Is there a gap in a qutrit chain with the move 01 ↔ 02?

Each site of an infinite chain has the states |0⟩, |1⟩, |2⟩, and H = Σhᵢ, where hᵢ acts on 2 consecutive sites as P₁ + P₂, with orthogonal projectors on
P₁: 2|01⟩ − |02⟩
P₂: |10⟩
Bound Δ, the infimum of the positive spectrum over all finite defects and domain walls between zero-energy states.

All bounds are rounded outwards (lower ones down, upper ones up). The percentage width comes from the printed bounds.

The moves conserve the count N(1) + N(2). Up to period 3, the repeating patterns on which no term acts are 0, 1, 2, 12, 112 and 122.

Upper bounds. H maps a finite defect in such patterns only to other shapes and positions of it, and any positive level among these is at least Δ. A search of thousands of defects for low levels gave these examples:
- …111 01 000… and …111 02 000… form a closed class, which stays in place. On it 5H = [[14,−2], [−2,6]]. Here the lowest level is (10 − 2√5)/5 ≤ 1.106.
- …111 000… cannot move. On it H = 1.
- …000 1 000… and …000 2 000… form a closed class, which stays in place. On it 5H = [[9,−2], [−2,1]]. Here the lowest level is (5 − 2√5)/5 ≤ 0.105573.

On 3 sites, h₁+h₂ splits the strings on which it acts into connected classes:
001 002 (and 3 more with this spectrum): [[4,−2], [−2,1]]/5, eigenvalues 0, 1
010 020: [[9,−2], [−2,1]]/5, characteristic polynomial 5x² − 10x + 1, eigenvalues (5 − 2√5)/5, (5 + 2√5)/5
100 (and 2 more with this spectrum): 1
101 102: [[9,−2], [−2,6]]/5, eigenvalues 1, 2

A short certificate, checked exactly, is M = {h₁,h₂} + ΣᵢΣ_P aᵢ(P) Pᵢ ≥ 0, where h = ΣP:
projector | a₁, a₂ | 1 − Σa
P₁ | 0.9, 0.01 | 0.09
P₂ | 0.01, 0.9 | 0.09
The anticommutators have total weight 1 at distance 1, as in H², and farther terms commute and have products ≥ 0. So the translates of M add up to at most H² − 0.09H, and Δ ≥ 0.09. On each class of connected states on which a term acts, M is
001 002 (and 1 more with this spectrum): [[4,−2], [−2,1]]/500, eigenvalues 0, 1/100
010 020: [[161,−38], [−38,9]]/50, characteristic polynomial 500x² − 1700x + 1, eigenvalues (85 − 38√5)/50, (85 + 38√5)/50
011 021 (and 1 more with this spectrum): [[36,−18], [−18,9]]/50, eigenvalues 0, 9/10
100: 1/100
101 102: [[809,−402], [−402,206]]/500, eigenvalues 1/100, 101/50
110 (and 1 more with this spectrum): 9/10

Lower bounds. Let εₘ be the least nonzero level of m consecutive terms with open ends. Terms more than 1 apart commute, so their products are ≥ 0, and ‖h‖ ≤ 1. Squaring the block and adding its translates, as Knabe did, then gives Δ ≥ (mεₘ − 1)/(m − 1), which no length below makes positive. Gosset and Mozgunov's weights j(m + 1 − j) on the terms give (ε₇ − 1/12) at m = 7. More flexibly, a semidefinite program makes Σᵢⱼhᵢhⱼ/(m − |i − j|) − γΣhᵢ/m + Y⊗1 − 1⊗Y ≥ 0 on the block, where Y acts on the excited states of m − 1 terms, within each class of strings that they connect. Over all translates Y cancels and only distant products are missing, so H² ≥ γH and Δ ≥ γ.
m | largest matrix | εₘ ≥ | in the class of | Gosset–Mozgunov | unknowns in Y | γ | seconds
2 | 2 | 0.1055 | 010 | none | 2 | 0.105572 | 0.03
3 | 4 | 0.1055 | 0010 | none | – | not run | 0.02
4 | 4 | 0.1055 | 00010 | none | – | not run | 0.04
5 | 8 | 0.1055 | 000010 | none | – | not run | 0.08
6 | 8 | 0.1055 | 0000010 | none | – | not run | 0.2
7 | 16 | 0.1055 | 00000010 | 0.0221 | – | not run | 0.4

What mattered at m = 2. Each version of that inequality is limited by a worst block state (uncertified), whose products at distance 0, 1, … add up to about the best γ, in units of its energy.
version | % of its energy in the leading parts of h | products by distance | γ
Y = 0 | P₁: 50, P₂: 50 | 1.000, −1.789 | none
full | P₁: 50, P₂: 50 | 1.000, −0.894 | 0.105572

So 0.105572 ≤ Δ ≤ 0.105573, a width of under 0.001% of the upper bound.